The lowest Pᵉ level of four bosons on a centre of charge 4, by projecting the repulsion

Four identical spinless bosons of unit mass and charge −1 move around a fixed charge Z = 4. In the continuum and in atomic units, H = Σᵢ(pᵢ²/2 − 4/rᵢ) + Σᵢ<ⱼ 1/rᵢⱼ. The sector Pᵉ has L = 1 and even parity, with multiplets at E₁ ≤ E₂ ≤ …. Enclose E₁.

Bounds and ranges are rounded outwards (lower ends down, upper ends up), with the blocks' levels rounded down. The shares kept and each step's gap come from the printed numbers.

Without repulsion the orbitals lie at −8/n², and Pᵉ begins with 1s²2p3p at −18.889; 1s²2p4p at −18.5. So E₁ ≥ −18.889. As Z → ∞ the lowest level becomes 1s²2p3p. The hydrogenic Slater integrals of 1s²2p3p, in units of Z, are F⁰ = 5/8 for 1s²; F⁰ = 59/243, G¹ = 112/2187 for 1s2p; F⁰ = 1783/16384, G¹ = 891/65536 for 1s3p; F⁰ = 36697/390625, F² = 2022/78125, G⁰ = 96768/9765625, G² = 110592/9765625 for 2p3p.

For a projector P on pair functions, Cauchy–Schwarz gives 1/r₁₂ ≥ P(P r₁₂ P)⁻¹P (Bazley). With a single function this replaces ⟨1/r₁₂⟩ by 1/⟨r₁₂⟩. At Z = 4 the six pairs of 1s²2p3p Pᵉ are:
pair | number | ⟨1/r₁₂⟩ | ⟨r₁₂⟩ | share kept
1s² S | 1 | F⁰ = 2.500 | 0.5469 | 73%
1s2p P° | 2 | F⁰ + G¹/3 = 1.039 | 1.277 | 75%
1s3p P° | 2 | F⁰ + G¹/3 = 0.4534 | 3.146 | 70%
2p3p Pᵉ | 1 | F⁰ − F²/5 − G⁰ + G²/5 = 0.3245 | 3.447 | 89%
Summed over pairs, that keeps 4.32 of a repulsion of 5.81.

Let P cover all pairs from 1s, 2p–3p, so that a boson outside this set feels no repulsion. Lower all omitted orbitals of each l to the first of them, written for instance ≥3d (Fox). This comparison Hamiltonian splits into blocks. The inner block, with all four in the set, has four states, starting at −14.447. The others have infinitely degenerate levels. Here are the lowest few, one for each symmetry of the core, which is named by its largest component:
1s² S + ≥3d, ≥3d: −14.162 − 8/9 − 8/9 ≥ −15.940
1s²2p P° + ≥4p: −14.691 − 8/16 ≥ −15.191
The first undercuts −14.447, so E₁ ≥ −15.940.

Next we add hydrogenic shells or compact orbitals r^(l+j) exp(−8r), j = 0, 1, …, whose one-boson levels are also replaced by lower bounds. Compact (1,1) means one s and one p in all. At each step E₁ lies above the lesser of the two block columns, and below full CI in the same orbitals, all verified in interval arithmetic. Gaps are relative to 4.666, the best CI energy's rise above −18.889, and times leave out the integrals and the other moves.
step | added | states | inner block's lowest level | lowest other block | CI | gap | seconds | other moves tried, and their gaps
1 | 1s, 2p–3p | 4 | −14.447 | S + ≥3d, ≥3d at −15.940 | −13.082 | 61% | 0.06 | –
2 | 4p–5p, 3d–4d, 4f | 367 | −14.765 | P° + ≥6p at −14.907 | −14.060 | 18% | 0.3 | –
3 | compact (1,1) | 702 | −14.458 | P° + ≥6p at −14.600 | −14.124 | 10% | 0.2 | 6p–7p: 16%
4 | compact (2,2,1) | 1890 | −14.332 | P° + ≥6p at −14.474 | −14.189 | 6.1% | 0.4 | 6p–7p: 8.0%
5 | 6p–7p, 5d, 5f, 5g | 8175 | −14.331 | P° + ≥8p at −14.375 | −14.193 | 3.9% | 2.5 | –
6 | compact (3,3,2,1) | 18178 | −14.287 | P° + ≥8p at −14.331 | −14.215 | 2.5% | 5.5 | 8p–9p: 3.0%
7 | 8p–9p | 26034 | −14.286 | P° + ≥10p at −14.286 | −14.215 | 1.5% | 12 | compact (5,4,3,2): 1.9%
8 | compact (5,4,3,2) | 50301 | −14.268 | P° + ≥10p at −14.267 | −14.223 | 0.96% | 18 | 10p: 1.5%
Step 2 moves the limiting block's ≥3d to ≥5d for two bosons, worth 8(1/9 − 1/25 + 1/9 − 1/25) = 1.14, and the bound, now set by P° + ≥6p, gains 1.033. Step 5 moves the limiting block's ≥6p to ≥8p, worth 8(1/36 − 1/64) = 0.0972, and the bound, now set by P° + ≥8p, gains 0.099. Thus −14.268 ≤ E₁ ≤ −14.223, from step 8.

These diagnostics are uncertified, and use unrounded values. The last CI state's repulsion of 3.56 comes mainly from the pair symmetries below. The fourth column is the share that the projection misses in each step's own CI state. The last is how far the lowest inner level, whichever state that then is, falls if this symmetry's repulsion is dropped.
symmetry | pairs | repulsion | missed at steps 1–8 | fall
S | 1.00 | 2.20 | 26%, 26%, 6.3%, 2.8%, 2.8%, 1.9%, 1.9%, 1.5% | 2.31
P° | 3.99 | 1.24 | 22%, 2.4%, 1.8%, 1.2%, 1.2%, 0.72%, 0.72%, 0.48% | 2.01
Pᵉ | 1.00 | 0.118 | 11%, 0.68%, 0.66%, 0.63%, 0.14%, 0.12%, 0.12%, 0.10% | 0.142
D | 0.01 | 0.00295 | 23%, 14%, 12%, 9.0%, 2.8%, 1.9%, 1.9%, 1.4% | 0.634
In all 0.040 is missed, 84% of it in S pairs, against a last gap of 0.045. Traces aside, the CI state (in brackets, the inner block's) has 1.997 (1.998) s, 1.998 (1.998) p and 0.004 (0.004) d bosons, and in unscreened orbitals it includes 29% (31%) 1s²2p4p, 26% (25%) 1s²3p4p, 18% (18%) 1s²2p5p and 16% (15%) 1s²3p5p.

A core with L = 0 and even parity can't couple with a free boson to Pᵉ. The Pᵉ continuum starts at the lowest P° level of three bosons, which a separate calculation puts in [−14.147, −14.146]. So E₁ is bound by 0.076 to 0.122. With the inner block's next level in place of its lowest, the best step gives only E₂ ≥ −14.267, which proves no gap above E₁.

Beyond first order, Δ = E₁ + (85/72)Z² − 1.45258Z lies in [−1.190, −1.144]. Projection and CI at other charges give:
Z = 6 (1s, 2p–5p, 3d + 25 compact): E₁ in [−35.006, −34.941], Δ in [−1.222, −1.156]
Z = 10 (1s, 2p–4p, 3d + 25 compact): E₁ in [−104.844, −104.670], Δ in [−1.315, −1.140]